Exactly solvable pieces for the mixed-spin (1, 2) Heisenberg model on the kagome lattice with centred triangles, J = (−1/2, 1)

Spins 1 (A sites) and 2 (B sites) sit on the infinite kagome lattice with centred triangles. Its 2D cell has five sites (A1 to A3, B1, B2), and A2(0,1) is A2 shifted by (0,1) cells. Each cell's twelve bonds form two symmetry classes:
class 1, J₁ = −1/2: A1–A2, A1–A2(0,1), A1–A3, A1–A3(−1,1), A2–A3, A2–A3(−1,0) (making a connected net)
class 2, J₂ = 1: A1–B1, A1–B2(0,1), A2–B1, A2–B2, A3–B1, A3–B2(1,0) (spokes, making a connected net)
H = Σ J Sᵢ·Sⱼ counts each bond once, with ħ = 1. Bound the ground-state energy per site, e.

Decimal bounds are rounded outwards (lower ones down, upper ones up). Gaps and percentages come from the printed numbers.

Let cₖ be the mean of ⟨S·S⟩ over class k. The classes have 6/5 and 6/5 bonds per site, so e = −(3/5)c₁ + (6/5)c₂. An operator inequality on a small piece, averaged over its symmetry copies, constrains c₁ and c₂ in any state. Minimizing e under such constraints gives a lower bound. A piece's sites are numbered as listed, and a sum of spins shares its letter with its quantum number.

Single bonds allow −2 ≤ c₁ ≤ 1 for spins 1 and 1 and −3 ≤ c₂ ≤ 2 for spins 1 and 2, so e ≥ −21/5, with the optimum c = (1, −3).

Stars.
(a) On the two-arm star {A1, B1, B2(0,1)}, K = S₂+S₃ and T = S₁+K give S₁·K = (1/2)T(T+1) − (1/2)K(K+1) − 1, with minimum −5 at (K, T) = (4, 3) (next −4 at (3, 2), then −3 at (2, 1)). Its two bonds of class 2 give 2c₂ ≥ −5, which the last optimum's −6 violates.
By c₁ ≤ 1 and (a), e = (3/5)(−c₁) + (3/5)(2c₂) ≥ −3/5 − 3 = −18/5, now at c = (1, −5/2).

Simplices gain nothing, as c = (1, −5/2) still satisfies all 3 inequalities kept for these pieces, which aren't listed here.

Complete multipartite pieces gain nothing, as c = (1, −5/2) still satisfies the one inequality kept for these pieces: 2c₁ + 2c₂ ≥ −8, from equal weights on the square {A1, A2, A3, B1} (opposite corners first).

Pieces with weighted inner bonds.
(b) On the tailed triangle {A1, B2(0,1), A2, B1}, K = S₃+S₄, L = S₂+K and T = S₁+L give 2S₁·L + S₃·S₄ = T(T+1) − L(L+1) + (1/2)K(K+1) − 6, with minimum −11 at (K, L, T) = (1, 3, 2) and (2, 4, 3) (next −10 at (3, 5, 4)). Its bonds 1–3 (class 1) and 1–2, 1–4, 3–4 (class 2), counted with their weights, give 2c₁ + 5c₂ ≥ −11, which the last optimum's −21/2 satisfies.
They gain nothing, as c = (1, −5/2) still satisfies all 70 inequalities kept for these pieces. The others aren't listed here.

Trial states give upper bounds.
Put B1 and B2 down and A1, A2 and A3 up in every cell. Then 0 of 6 and 6 of 6 bonds are antiparallel, so c = (1, −2) and e ≤ −3.
On each antiparallel bond, with i up and j down, now apply exp(−2iθ SˣᵢSʸⱼ), and write s = sin θ, u = cos θ. These gates commute, and a partner of spin S shortens a site's mean spin by u^(2S). Summing 2S over a site's partners gives m = 8 (A1, A2, A3) and 6 (B1, B2). With g = uᵐ⁻¹, a gated bond's ⟨S·S⟩ is multiplied by gᵢgⱼ + s(gᵢ + gⱼ), and any other's by u^(2S) for each partner that its ends don't share:
  c₁ = u⁸
  c₂ = −2u¹² − 2su⁵ − 2su⁷
At s = 0.13, c ≈ (0.93409, −2.29967) and e ≤ −3.3200.

Each row keeps the pieces above it, except in the last column. Gaps run from the exact fractions above to the −3.3200 of the gated state, relative to its magnitude.
pieces added | inequalities kept for these pieces (the strongest for each left side) | e ≥ | gap | e ≥ from these and single bonds
single bonds | 4 | −4.2000 | 27% | −4.2000
stars | 6 | −3.6000 | 8.4% | −3.6000
simplices | 3 | −3.6000 | 8.4% | −4.2000
complete multipartite pieces | 1 | −3.6000 | 8.4% | −4.2000
pieces with weighted inner bonds | 70 | −3.6000 | 8.4% | −3.7200
The last column also rests on:
  for pieces with weighted inner bonds, e = (27/25)(−c₁) + (6/25)(2c₁ + 5c₂) ≥ −27/25 − 66/25 = −93/25
Of the inequalities kept in all rows together, 77 aren't printed above, as no bound in the table needs them.

So −3.6000 ≤ e ≤ −3.3200. The gated state leaves slack 0.0659 in c₁ ≤ 1 and 0.4007 in (a). Multiplied by 3/5 and 3/5, that is 14% and 86% of the gap of 0.2800. With e ≤ −3.3200, single bonds and the lettered inequalities force c₁ ≥ 0.629; −2.500 ≤ c₂ ≤ −2.266. Separable pairs have c₂ ≥ −2, so there are entangled bonds in class 2.